12 repelling beads joined by 15 springs

Classical beads a to l move in three dimensions. Each of the springs ab, bc, bd, cd, ce, cf, ef, ej, ek, fg, fh, gh, hi, jk, kl has the energy r²/2, and each of the 66 pairs of beads adds 1/r³, r being their distance. Springs can cross. Enclose the lowest energy E₀.

Bounds are rounded outwards (lower ones down, upper ones up), the best c down, and energies in other dimensions up. Unless stated otherwise, gaps come from the printed bounds.

For any w > 0, 1/r³ ≥ m(w) − wr²/2 with m = (5/2)(w/3)^(3/5), and equality at w = 3/r⁵. Giving each pair a weight w leaves Σ m(w) plus a quadratic form in the positions, with the matrix Ω = L − L(w), where L is the springs' graph Laplacian and L(w) that of the weights. So Ω ⪰ 0 proves E₀ ≥ Σ m(w).

Equal weights. The degrees are 1, 3, 4, 2, 4, 4, 2, 3, 1, 2, 3, 1, and det(λ − L) = λ(λ − 1)(λ − 3)(λ − 4)(λ⁴ − 11λ³ + 37λ² − 39λ + 9)². Its lowest nonzero root, 0.3178, must cover the eigenvalue 12w of L(w), so w = 0.02648 (rounded down) and E₀ ≥ 9.65.

Paths. There are 15, 18, 18, 12, 3 pairs at graph distances D = 1, 2, 3, 4, 5. Try w = c/D⁵. By Cauchy–Schwarz a pair's r² is at most D times the sum of r² along a shortest path, so it loads each spring there by c/D⁴, shared equally among such paths. The loads, divided by c, are
ce cf ef: 1 + 4/16 + 6/81 + 4/256 + 1/625 = 1.3413
bc ek fh: 1 + 3/16 + 6/81 + 6/256 + 2/625 = 1.2882
cd ej fg: 1 + 2/16 + 4/81 + 2/256 = 1.1822
ab hi kl: 1 + 2/16 + 2/81 + 4/256 + 2/625 = 1.1685
bd gh jk: 1 + 1/16 = 1.0625
Loads up to 1 keep Ω ⪰ 0, so c ≈ 0.7455. The unrounded c gives m ≈ 1.0843, 0.1355, 0.0402, 0.0169, 0.0087 and E₀ ≥ 19.65. Testing Ω directly allows c = 0.8002, for 20.50.

Free weights. E is convex in the Gram matrix of the beads, so its minimum in 11 dimensions is easy to find, and its unrounded distances give the best w, here rounded down.
pairs | D | r | w | m | r in 3D
ab hi kl | 1 | 1.291 | 0.835 | 1.1606 | 1.29
bc ek fh | 1 | 1.338 | 0.699 | 1.0432 | 1.34
bd gh jk | 1 | 1.251 | 0.98 | 1.2776 | 1.25
cd ej fg | 1 | 1.296 | 0.82 | 1.1480 | 1.30
ce cf ef | 1 | 1.345 | 0.681 | 1.0270 | 1.35
ac el fi | 2 | 2.596 | 0.0254 | 0.1427 | 2.60
ad gi jl | 2 | 2.375 | 0.0396 | 0.1863 | 2.37
be bf ch ck eh fk | 2 | 2.541 | 0.0283 | 0.1523 | 2.54–2.55
cg cj de df eg fj | 2 | 2.454 | 0.0337 | 0.1691 | 2.45–2.46
ae af ci cl ei fl | 3 | 3.694 | 0.00436 | 0.0496 | 3.69–3.71
bg bj dh dk gk hj | 3 | 3.446 | 0.00617 | 0.0611 | 3.35–3.57
bh bk hk | 3 | 3.565 | 0.00521 | 0.0552 | 3.49–3.62
dg dj gj | 3 | 3.401 | 0.00659 | 0.0635 | 3.21–3.53
ag aj di dl gl ij | 4 | 4.462 | 0.00169 | 0.0281 | 4.27–4.72
ah ak bi bl hl ik | 4 | 4.609 | 0.00144 | 0.0255 | 4.45–4.73
ai al il | 5 | 5.564 | 0.000562 | 0.0145 | 5.20–5.83
Ω has the diagonal 0.084, 0.404, 0.961, 0.064, 0.961, 0.961, 0.064, 0.404, 0.084, 0.064, 0.404, 0.084, and exact elimination finds only the positive pivots 0.08, 0.08, 0.158, 0.003, 0.666, 0.1, 0.01, 0.01, 0.0004, 0.004, 0.002. So E₀ ≥ 21.270. Weights of 14 digits (0.01 s) give 21.2781, and with the best of 150 descents in 3D,
21.2781 ≤ E₀ ≤ 21.2826.

Relative to the upper bound, the gap is 55% with equal weights, 7.7% with paths, 3.7% with the best c and 0.021% with free weights. The relaxed optimum spans 5 dimensions (numerically), with Σx² = 26.5, 26.5, 2.05, 2.05, 1.56 along its principal axes. The trial has Σx² = 28.1, 25.6, 5.09. Of the gap, from unrounded values, 0.4% is the quadratic form Ω, and the tangents lose 99.6%, led by the rows of dg (27.0%), ag (26.4%) and bg (22.9%). The best energies found in 1D (40.0602) and in 2D (21.3816) obey the same bound.